Weighted Anderson clusters for the spin-3/2 Heisenberg asymmetric sawtooth chain

Each cell n ∈ ℤ has spins aₙ and bₙ of length 3/2 (ħ = 1), and

H = Σₙ [aₙ·bₙ + 0.5 bₙ·aₙ₊₁ + 2 aₙ·aₙ₊₁].

Bound the ground-state energy per cell, e, by sharing each coupling among its copies in a finite cluster, equally and then optimally.

Gaps come from the printed, rounded bounds. A tiny safety margin can put a bound just below a level that is a round number.

If the translates of K add up to H, then e is at least K's lowest level. All bounds are verified and rounded outwards. On the consecutive sites a₁, b₁, a₂, equal shares give

K = a₁·b₁ + (1/2) b₁·a₂ + 2 a₁·a₂.

For total spin 3/2, with a₁ + b₁ of length 0, 1, 2 or 3, the matrix is [[−15/4, −15√3/8, 0, 0], [−15√3/8, −4, −3√15/5, 0], [0, −3√15/5, −9/2, −9√35/40], [0, 0, −9√35/40, −21/4]]. The sectors of K begin at −(49 + 4√7)/8 ≈ −7.448 for total spin ½ (2 multiplets), −8.161 for 3/2 (4), −4.664 for 5/2 (3), (21 − 6√7)/8 ≈ 0.641 for 7/2 (2) and 7.875 for 9/2 (1). So e ≥ −8.161.

On the consecutive sites a₁, b₁, a₂, b₂, a₃ (written a₁…a₃), equal shares give

K = (1/2) (a₁·b₁ + a₂·b₂) + (1/4) (b₁·a₂ + b₂·a₃) + a₁·a₂ + a₂·a₃.

The lowest sectors of K begin at −7.145 for total spin ½ (20 multiplets), −7.349 for 3/2 (34), −7.158 for 5/2 (36) and −6.713 for 7/2 (30). So e ≥ −7.349.

The lowest multiplet has ⟨a₁·b₁⟩ = −3.17 and ⟨a₂·b₂⟩ = −2.19; ⟨b₁·a₂⟩ = 2.17 and ⟨b₂·a₃⟩ = 2.04; ⟨a₁·a₂⟩ = −2.63 and ⟨a₂·a₃⟩ = −3.09. To first order, moving part of a positive coupling to a copy with a higher mean raises the level, though the joint optimum need not follow this for every copy. Optimizing and rounding gives

K = a₂·b₂ + 0.5 b₂·a₃ + a₁·a₂ + a₂·a₃.

The lowest sectors of K begin at −7.12500 for total spin ½, −7.12500 for 3/2, −7.12500 for 5/2, −7.12500 for 7/2 and −7.12500 for 9/2. So e ≥ −7.12501. These shares leave b₁ out altogether.

Matrix-product states of bond dimension χ give e ≤ −6.656 (χ = 2), −6.832 (χ = 4), −6.862 (χ = 8), −6.870 (χ = 16) and −6.873 (χ = 32 to 48). For 6 of the 9 clusters tried, picked by their results, the table has the lower bound with equal shares, that level's total spin, and the bound with optimized shares. A gap is the distance to −6.873 as a fraction of |e| ≈ 6.873.

cluster | spins | states | equal shares | total spin | gap | optimized | gap | time
a₁b₁a₂ | 3 | 64 | −8.161 | 3/2 | 19% | −8.161 | 19% | 0.01 s
a₁…b₂ | 4 | 256 | −8.186 | 1 | 19% | −8.161 | 19% | 0.01 s
a₁…a₃ | 5 | 1024 | −7.349 | 3/2 | 6.9% | −7.12501 | 3.7% | 0.09 s
b₁…a₄ | 6 | 4096 | −8.087 | 0 | 18% | −7.118 | 3.6% | 0.2 s
a₁…a₄ | 7 | 16384 | −7.221 | 3/2 | 5.1% | −7.067 | 2.8% | 0.8 s
b₁…b₄ | 7 | 16384 | −8.066 | 3/2 | 17% | −7.118 | 3.6% | 6 s

So −7.067 ≤ e ≤ −6.873. The lower bound comes from the row a₁…a₄, by a separate certificate that is not printed. Optimized, a₁…a₃ already beats the −7.221 of seven spins with equal shares. On b₁…a₄ optimizing gains 0.969. With the rest kept equal, reweighting aₙ·bₙ alone recovers 12% of the unrounded gain; bₙ·aₙ₊₁ alone, 81%; aₙ·aₙ₊₁ alone, 5% (separate gains need not add up).

On a₁…a₄, the rounded shares below, listed from left to right, prove e ≥ −7.069. This cluster's −7.067 in the table above uses the shares before rounding. At the optimum, some state of the lowest level gives all copies of a term one mean. The means are uncertified.

term | copies' means at equal shares | new shares | common mean at the optimum | trial state
aₙ·bₙ | −2.92, −2.70, −2.24 | 0.08, 0.42, 0.5 | −2.612 | −2.645
bₙ·aₙ₊₁ | 2.07, 2.03, 2.04 | −0.03, 0.28, 0.25 | 2.006 | 2.017
aₙ·aₙ₊₁ | −2.81, −2.47, −3.16 | 0.48, 0.98, 0.54 | −2.729 | −2.619

Periodic rings have the uncertified energies per cell −5.6727 for 3 cells (above [−7.067, −6.873]) and −7.0194 for 4 (inside).

With coupling J on aₙ·aₙ₊₁, the cluster a₁…a₃ has these rounded best shares. The upper bounds use χ ≤ 16.

J | equal-share bound | shares of aₙ·bₙ | bₙ·aₙ₊₁ | aₙ·aₙ₊₁ | e ≥ | e ≤
0.5 | −3.87501 | 0.5, 0.5 | 0.3, 0.2 | 0.3, 0.2 | −3.750001 | −3.749999
1 | −4.633 | 0.22, 0.78 | 0.2, 0.3 | 0.5, 0.5 | −4.521 | −4.417
3 | −10.255 | 0, 1 | 0, 0.5 | 1.5, 1.5 | −9.944 | −9.547
4 | −13.207 | −0.15, 1.15 | −0.2, 0.7 | 2, 2 | −12.792 | −12.286